Replacing an exponential by a rational function for an exponential well in three dimensions

(a) A particle in three dimensions has H = −∇² + V with V = 1/r − 40e^(−r) (ħ²/2m = 1). E₀ is its lowest energy with angular momentum ℓ = 1. Enclose E₀ using only rational arithmetic for the lower bound.
(b) As in (a), with V = 2/r − 40e^(−r).
(c) As in (a), with V = 4/r − 40e^(−r).

Bounds are rounded outwards (lower ones down, upper ones up). Gaps and percentages come from the rounded numbers as printed.

(a) Writing ψ = rYf(r), with Y a spherical harmonic, makes f a radial function in 5 dimensions, with ∇²f = f″ + 4f′/r and weight r⁴.

For real W(r), integrating ‖f′ + Wf‖² by parts gives H = A†A + U, with A = d/dr + W and U = V + div W − W², where div W = W′ + 4W/r (it is enough to treat f that vanish near r = 0). As A†A ≥ 0, E₀ ≥ inf U, and a number lies under U if the difference can be written with no negative term. Cutting the series of e^r makes the well deeper, so V may be replaced by a rational function under it.

With V ≥ 1/r − 40/(1 + r) and W = (3r + 1)/(r + 1),
  div W − W² = −(9r³ − 6r² − 17r − 4)/(r(r + 1)²)
  r(r + 1)²(U + 117/8) = 45r³/8 − 15r²/4 − 51r/8 + 5 = (r − 1)²(45r/8 + 3) + (9/2)(r − 2/3)² ≥ 0
so E₀ ≥ −117/8 > −14.63.

With V ≥ 1/r − 40/(1 + r + r²/2) and W = (24r − 1)/(2(r² + 2r + 2)),
  div W − W² = −(432r³ − 428r² − 467r + 16)/(4r(r² + 2r + 2)²)
  (r² + 2r + 2)²(U + 32/3) = 32r⁴/3 + 131r³/3 − 296r²/3 + 121r/3 + 89/12 = r(r − 1)²(32r/3 + 65) + (62/3)(r − 37/62)² + 7/124 ≥ 0
so E₀ ≥ −32/3 > −10.67.

Upper bound. With the true V, f = e^(−ar) has ⟨H⟩ = a² + a/2 − 40(2a/(2a + 1))⁵, least near a = 2.47. For a = 5/2, E₀ ≤ 25/4 + 5/4 − 40(5/6)⁵ = −8335/972 < −8.57.

So −10.67 ≤ E₀ ≤ −8.57, a gap of 34% of the kinetic energy (6.25). Numerically (uncertified) E₀ ≈ −8.879. On the same scale the lower bounds −14.63 and −10.67 miss it by 92% and 29%, and the upper by 4.9%.

(b) With V ≥ 2/r − 40/(1 + r) and W = (3r + 1)/(r + 1),
  div W − W² = −(9r³ − 6r² − 17r − 4)/(r(r + 1)²)
  r(r + 1)²(U + 55/4) = 19r³/4 − 9r²/2 − 21r/4 + 6 = (r − 1)²(19r/4 + 5) + 1 ≥ 0
so E₀ ≥ −55/4 = −13.75.

With V ≥ 2/r − 40/(1 + r + r²/2) and W = (12r − 1)/(r² + 2r + 2),
  div W − W² = −(108r³ − 118r² − 113r + 8)/(r(r² + 2r + 2)²)
  (r² + 2r + 2)²(U + 19/2) = 19r⁴/2 + 40r³ − 104r² + 50r + 7 = (r − 1)²(19r²/2 + 59r + 9/2) + 5/2 ≥ 0
so E₀ ≥ −19/2 = −9.5.

Upper bound. With the true V, f = e^(−ar) has ⟨H⟩ = a² + a − 40(2a/(2a + 1))⁵, least near a = 2.35. For a = 5/2, E₀ ≤ 25/4 + 5/2 − 40(5/6)⁵ = −1780/243 < −7.32.

So −9.50 ≤ E₀ ≤ −7.32, a gap of 38% of the kinetic energy (5.71). Numerically (uncertified) E₀ ≈ −7.680. On the same scale the lower bounds −13.75 and −9.50 miss it by 106% and 32%, and the upper by 6.3%.

(c) With V ≥ 4/r − 40/(1 + r) and W = 3r/(r + 1),
  div W − W² = −3(3r² − 4r − 5)/(r + 1)²
  r(r + 1)²(U + 23/2) = 5r³/2 − r² − 11r/2 + 4 = (r − 1)²(5r/2 + 4) ≥ 0
so E₀ ≥ −23/2 = −11.5.

With V ≥ 4/r − 40/(1 + r + r²/2) and W = 2(6r − 1)/(r² + 2r + 2),
  div W − W² = −4(27r³ − 35r² − 26r + 4)/(r(r² + 2r + 2)²)
  (r² + 2r + 2)²(U + 59/8) = 59r⁴/8 + 67r³/2 − 113r² + 71r + 11/2 = r(r − 5/4)²(59r/8 + 831/16) + (681/128)(r − 1)² + 125r/256 + 23/128 ≥ 0
so E₀ ≥ −59/8 > −7.38.

Upper bound. With the true V, f = e^(−ar) has ⟨H⟩ = a² + 2a − 40(2a/(2a + 1))⁵, least near a = 2.12. For a = 2, E₀ ≤ 4 + 4 − 40(4/5)⁵ = −3192/625 < −5.10.

So −7.38 ≤ E₀ ≤ −5.10, a gap of 48% of the kinetic energy (4.74). Numerically (uncertified) E₀ ≈ −5.448. On the same scale the lower bounds −11.50 and −7.38 miss it by 128% and 41%, and the upper by 7.3%.